Temple and Schur bounds for Ni₄ as a three-armed star

All 4 sites are Ni²⁺ (s = 1). H = Σ J Sᵢ·Sⱼ over 3 bonds (model values, cm⁻¹):
J = 16 on 1–4
J = 14 on 1–3
J = 12 on 1–2
Bound E(S), the lowest energy of total spin S, and find the ground state's spin.

Bounds are rounded outwards (lower ones down, upper ones up), and the squared elements w and the terms of Schur's sum are rounded up. Errors and differences come from the printed numbers.

With S(…) summing spins, H is H₀ = 14 S₁·S(2,3,4) plus V = −2 S₁·S₂ + 2 S₁·S₄. If S(2,4) and S(2,3,4) have spins a and b, H₀ has Kambe's levels ε = −7 b(b+1) + 7 S(S+1) − 14. Piece by piece,
  −2 S₁·S₂ ≥ −2×1×1 = −2
  2 S₁·S₄ ≥ −2×1×(1 + 1) = −4
So V ≥ −2 − 4 = −6.

By Weyl, a sector's nth level is at least its nth ε − 6; ρ is this bound for n = 2. Its first Kambe state has ⟨H⟩ = η ≥ E, where each bond of V adds J × projection factors × the dot product of the groups it joins. V's squared elements w to other states follow from 6j symbols, and only nonzero ones are listed. Temple gives E ≥ η − Σw/(ρ − η) if η < ρ. The Schur complement gives E ≥ L if L < ρ and Σ w/(ε − 6 − L) ≤ η − L.

S = 2, 6 multiplets: (a, b) = (2, 3) at ε = −56, (1, 2) at −14, (2, 2) at −14, (0, 1) at 14, …
  η = −56 − 2×(1/3)×(−4) + 2×(1/3)×(−4) = −56, and ρ = −20.
  To (1, 2) at −14: w = (−2 − 2)²×7/15 < 7.4667
  Temple: E ≥ −56 − 7.4667/36 ≥ −56.208.
  Schur: L = −56.207 works, as 7.4667/36.207 ≤ 0.20623 ≤ 0.207.

S = 1, 6 multiplets: (a, b) = (1, 2) at ε = −42, (2, 2) at −42, (0, 1) at −14, (1, 1) at −14, …
  η = −42 − 2×(1/4)×(−3) + 2×(1/4)×(−3) = −42. The lowest ε is degenerate, so Weyl's E ≥ −48 stands.

Diagonalization certifies −56.178036 ≤ E(2) ≤ −56.178035. Errors from that upper end, relative to η − E ≈ −56 + 56.178035 = 0.178035, with Schur and Ritz keeping the lowest Kambe states exactly:
  Weyl: ≥ −62 (3270%)
  Temple: ≥ −56.208 (17%)
  1 state: ≥ −56.207 (16%), ≤ −56 (100%)
  3 states: ≥ −56.178127 (0.052%), ≤ −56.17706 (0.55%)
With the true second level, about −14.895, in place of ρ, Temple's formula would give −56 − 7.4667/41.105 ≈ −56.1816, an error of 2.0%.

For other spins Weyl gives E(0) ≥ −34 from (0, 1), E(3) ≥ −20 from (2, 3), E(4) ≥ 36 from (2, 3). So S = 2 is lowest, by between −48 + 56.178035 = 8.178035 and −42 + 56.178036 = 14.178036 cm⁻¹.